An angle-dependent inverse-square term in three dimensions

(a) In polar coordinates in three dimensions, let K = −∇² + 4r² + V(θ)/r² with V = 2 − 4 cos θ − 4 cos²θ + 4 cos³θ (ħ²/2m = 1). Decide whether K is bounded below on states with L_z = 2, and if so enclose its lowest energy E₀ there.
(b) As in (a), with V = 2 − 10 cos θ − 4 cos²θ + 4 cos³θ.
(c) As in (a), with V = 2 − 16 cos θ − 4 cos²θ + 4 cos³θ.

Bounds are rounded outwards (lower ones down, upper ones up). Gaps and percentages come from the rounded numbers as printed.

(a) Let Λ be the lowest level with L_z = 2 of the angular operator H = L² + V. The radial problem has Λ/r², so by Hardy's inequality K is bounded below in this sector if Λ > −1/4, and not if Λ < −1/4. Writing ψ = f(θ) sin²θ e^(2iϕ) turns H into −Δ + V on f, where Δf = f″ + 5f′ cot θ, with weight sin⁵θ, and V gains the constant 6. With c = cos θ ∈ [−1, 1] and the constant 6 included, V = 4c³ − 4c² − 4c + 8.

For real W(θ), integrating ‖f′ + Wf‖² by parts gives H = A†A + U, with A = d/dθ + W and U = V + div W − W², where div W = W′ + 5W cot θ. As A†A ≥ 0, Λ ≥ inf U, and a number lies under U if the difference can be written with no negative term. With W = (bc + a) sin θ, U = b²c⁴ + (2ab + 4)c³ + (a² − b² + 7b − 4)c² + (−2ab + 6a − 4)c − a² − b + 8, and inf U is largest near a = 0.401 and b = 0.830. For W = (c + 1/2) sin θ,
  div W = 7c² + 3c − 1 and W² = −c⁴ − c³ + 3c²/4 + c + 1/4
  U = c⁴ + 5c³ + 9c²/4 − 2c + 27/4
  U − 129/20 = c⁴ + 5c³ + 9c²/4 − 2c + 3/10 = (c − 1/4)²[(c + 1)(c + 9/2) + 3/16] + c²/4 + 9/1280 ≥ 0
so Λ ≥ 129/20 = 6.45.

Take f = 1 + c/2, so that f′ = −(1/2) sin θ. Averaging over the normalized measure, ⟨cⁿ⁺²⟩/⟨cⁿ⟩ = (n + 1)/(n + 7) and odd moments vanish, so ⟨c²⟩ = 1/7 and ⟨c⁴⟩ = 1/21. Then
  norm = ⟨c²/4 + c + 1⟩ = 1/28 + 1 = 29/28
  kinetic = ⟨−c²/4 + 1/4⟩ = −1/28 + 1/4 = 3/14
  potential = ⟨c⁵ + 3c⁴ − c³ − 6c² + 4c + 8⟩ = 1/7 − 6/7 + 8 = 51/7
and Λ ≤ (3/14 + 51/7)/(29/28) = 210/29 < 7.25.

So K is bounded below in this sector. Its Friedrichs extension has E₀ = 4(1 + √(Λ + 1/4)), which increases with Λ: E₀ ≥ 4(1 + √(67/10)) = 4 + 2√670/5 > 14.35 and E₀ ≤ 4(1 + √(869/116)) = 4 + 2√25201/29 < 14.95.

So 14.35 ≤ E₀ ≤ 14.95, a gap of 4.0% of E₀ itself. Numerically (uncertified) E₀ ≈ 14.913. On the same scale the lower bound misses it by 3.8%, and the upper by 0.25%.

(b) With c = cos θ ∈ [−1, 1] and the constant 6 included, V = 4c³ − 4c² − 10c + 8.

With W = (bc + a) sin θ, U = b²c⁴ + (2ab + 4)c³ + (a² − b² + 7b − 4)c² + (−2ab + 6a − 10)c − a² − b + 8, and inf U is largest near a = 1.25 and b = 0.407. For W = (2c/5 + 6/5) sin θ,
  div W = 14c²/5 + 36c/5 − 2/5 and W² = −4c⁴/25 − 24c³/25 − 32c²/25 + 24c/25 + 36/25
  U = 4c⁴/25 + 124c³/25 + 2c²/25 − 94c/25 + 154/25
  U − 49/10 = (c − 1/2)²[(c + 1)(4c/25 + 124/25) + 2/25] + 3c²/25 ≥ 0
so Λ ≥ 49/10 = 4.9.

Take f = 1 + 3c/2 + c², so that f′ = (−2c − 3/2) sin θ. Averaging over the normalized measure, ⟨cⁿ⁺²⟩/⟨cⁿ⟩ = (n + 1)/(n + 7) and odd moments vanish, so ⟨c²⟩ = 1/7, ⟨c⁴⟩ = 1/21 and ⟨c⁶⟩ = 5/231. Then
  norm = ⟨c⁴ + 3c³ + 17c²/4 + 3c + 1⟩ = 1/21 + 17/28 + 1 = 139/84
  kinetic = ⟨−4c⁴ − 6c³ + 7c²/4 + 6c + 9/4⟩ = −4/21 + 1/4 + 9/4 = 97/42
  potential = ⟨4c⁷ + 8c⁶ − 5c⁵ − 27c⁴ − 53c³/2 + 14c + 8⟩ = 40/231 − 9/7 + 8 = 1591/231
and Λ ≤ (97/42 + 1591/231)/(139/84) = 8498/1529 < 5.56.

So K is bounded below in this sector. Its Friedrichs extension has E₀ = 4(1 + √(Λ + 1/4)), which increases with Λ: E₀ ≥ 4(1 + √(103/20)) = 4 + 2√515/5 > 13.07 and E₀ ≤ 4(1 + √(35521/6116)) < 13.64.

So 13.07 ≤ E₀ ≤ 13.64, a gap of 4.2% of E₀ itself. Numerically (uncertified) E₀ ≈ 13.616. On the same scale the lower bound misses it by 4.0%, and the upper by 0.18%.

(c) With c = cos θ ∈ [−1, 1] and the constant 6 included, V = 4c³ − 4c² − 16c + 8.

With W = (kc² + bc + a) sin θ, U = k²c⁶ + 2bkc⁵ + (2ak + b² − k²)c⁴ + (2ab − 2bk + 8k + 4)c³ + (a² − 2ak − b² + 7b − 4)c² + (−2ab + 6a − 2k − 16)c − a² − b + 8, and inf U is largest near a = 2.27, b = −0.194 and k = −0.271. For W = (−13c²/50 − 19c/100 + 113/50) sin θ,
  div W = −52c³/25 − 133c²/100 + 352c/25 + 19/100 and W² = −169c⁶/2500 − 247c⁵/2500 + 12067c⁴/10000 + 1197c³/1250 − 62467c²/10000 − 2147c/2500 + 12769/2500
  U = 169c⁶/2500 + 247c⁵/2500 − 12067c⁴/10000 + 1203c³/1250 + 9167c²/10000 − 2653c/2500 + 3853/1250
  U − 113/40 = (c − 1/2)²[(c + 1)[(1 − c)[(1 − c)(169c/2500 + 117/500) + 1889/2500] + 3/100] + 31/3200] + (49/3200)(c + 1/14)² ≥ 0
so Λ ≥ 113/40 = 2.825.

Take f = 1 + 3c + 3c², so that f′ = (−6c − 3) sin θ. Averaging over the normalized measure, ⟨cⁿ⁺²⟩/⟨cⁿ⟩ = (n + 1)/(n + 7) and odd moments vanish, so ⟨c²⟩ = 1/7, ⟨c⁴⟩ = 1/21 and ⟨c⁶⟩ = 5/231. Then
  norm = ⟨9c⁴ + 18c³ + 15c² + 6c + 1⟩ = 3/7 + 15/7 + 1 = 25/7
  kinetic = ⟨−36c⁴ − 36c³ + 27c² + 36c + 9⟩ = −12/7 + 27/7 + 9 = 78/7
  potential = ⟨36c⁷ + 36c⁶ − 156c⁵ − 252c⁴ − 116c³ + 20c² + 32c + 8⟩ = 60/77 − 12 + 20/7 + 8 = −4/11
and Λ ≤ (78/7 − 4/11)/(25/7) = 166/55 < 3.019.

So K is bounded below in this sector. Its Friedrichs extension has E₀ = 4(1 + √(Λ + 1/4)), which increases with Λ: E₀ ≥ 4(1 + √(123/40)) = 4 + √1230/5 > 11.014 and E₀ ≤ 4(1 + √(719/220)) = 4 + 2√39545/55 < 11.232.

So 11.014 ≤ E₀ ≤ 11.232, a gap of 2.0% of E₀ itself. Numerically (uncertified) E₀ ≈ 11.0809. On the same scale the lower bound misses it by 0.60%, and the upper by 1.4%.